First stop band for sound in a laminate of two layers

Longitudinal waves cross an infinite laminate of period 1, obeying −(p u′)′ = λ w u with λ = (2πν)². Its layers have thicknesses d = 0.1 and 0.9, moduli p = 10 and 50, and densities w = 3 and 8. Bound the frequencies ν₁ and ν₂ at the edges of the first gap.

Bounds are rounded outwards (lower ones down, upper ones up). Percentages come from the printed numbers, and those after “at least” are rounded down.

The edges are the two lowest antiperiodic eigenvalues λⱼ = 1/xⱼ, and by Hadamard's theorem the period's transfer matrix has (2 + tr T)/4 = Π(1 − λxⱼ). A layer with r = d/p, m = wd and φ² = λrm multiplies (u, pu′) by [[cos φ, r sin φ/φ], [−λm sin φ/φ, cos φ]]. The running product T is a power series with exact rational coefficients, shown here cut short and rounded:

through layer | r | m | T₁₁ | T₁₂ | T₂₁ | T₂₂
1 | 0.01 | 0.3 | 1 − 0.0015λ + 3.7500×10⁻⁷λ² | 0.01 − 0.000005λ | −0.3λ + 0.00015λ² | 1 − 0.0015λ + 3.7500×10⁻⁷λ²
2 | 0.018 | 7.2 | 1 − 0.0717λ + 0.00091676λ² | 0.028 − 0.0010688λ | −7.5λ + 0.18591λ² | 1 − 0.1383λ + 0.0023886λ²

The full, unrounded product has
(2 + tr T)/4 ≈ 1 − 0.0525 λ + 0.000826343 λ² − 4.96752×10⁻⁶ λ³ + 1.56412×10⁻⁸ λ⁴ − 3.02925×10⁻¹¹ λ⁵ + …

The xⱼ are the Green's operator's eigenvalues, all positive, and Newton's identities give its traces sₙ = Σ xⱼⁿ:
s₁ = Σr Σm/4 = 0.028×7.5/4 = 0.0525
s₂ ≈ 0.0525 s₁ − 0.000826343 × 2 ≈ 0.00110356
s₃ ≈ 0.0525 s₂ − 0.000826343 s₁ + 4.96752×10⁻⁶ × 3 ≈ 2.94565×10⁻⁵
s₄ ≈ 0.0525 s₃ − 0.000826343 s₂ + 4.96752×10⁻⁶ s₁ − 1.56412×10⁻⁸ × 4 ≈ 8.32777×10⁻⁷
s₅ ≈ 0.0525 s₄ − 0.000826343 s₃ + 4.96752×10⁻⁶ s₂ − 1.56412×10⁻⁸ s₁ + 3.02925×10⁻¹¹ × 5 ≈ 2.41919×10⁻⁸

Since x₁ ≤ s₁, ν₁ ≥ 0.694 (Lyapunov, Krein). The ratio sₙ/sₙ₋₁ bounds x₁ from below, being a weighted mean of the xⱼ. Likewise the roots of (s₃ − xs₂)(s₅ − xs₄) = (s₄ − xs₃)² are Ritz values, and bound x₁ and x₂ from below. From these s₂ to s₅, x² − 0.042204x + 0.00037190 ≈ 0, so x₁ ≥ 0.029669 and x₂ ≥ 0.0125. Each leaves less of s₅ for the other: x₁⁵ + x₂⁵ ≤ s₅, with x₂ ≤ x₁, gives x₁ ≤ 0.029898 and x₂ ≤ 0.0165. The exact traces confirm all four. Without rounding, in terms of ν = 1/(2π√x), and ending at other traces, against a true gap of about 0.4109 (uncertified, from the roots of 2 + tr T):

last trace | ν₁ | ν₂ | share of the gap proved
1 | ≥ 0.694 | ≥ 0.982 | none
2 | [0.873, 1.098] | ≥ 1.03 | none
3 | [0.905, 0.975] | ≥ 1.07 | 23.1%
4 | [0.915, 0.940] | [1.12, 2.16] | 43.8%
5 | [0.9204, 0.9240] | [1.24, 1.43] | 76.9%
6 | [0.92146, 0.92177] | [1.311, 1.346] | 94.7%
7 | [0.921559, 0.921584] | [1.3286, 1.3345] | 99.1%
8 | [0.9215671, 0.9215690] | [1.33181, 1.33280] | 99.8%
9 | [0.9215677, 0.9215679] | [1.33234, 1.33252] | 99.97%

Nine traces take 19 ms and forbid 0.9215679 < ν < 1.33234, a band 36% as wide as its central frequency. By their upper bounds, the two edges supply at least 56% and 27% of s₁, and 90% and 9.8% of s₃. The travel time is Σ√(rm) ≈ 0.0548 + 0.360, so Bragg's condition gives ν ≈ 1.21, inside the gap.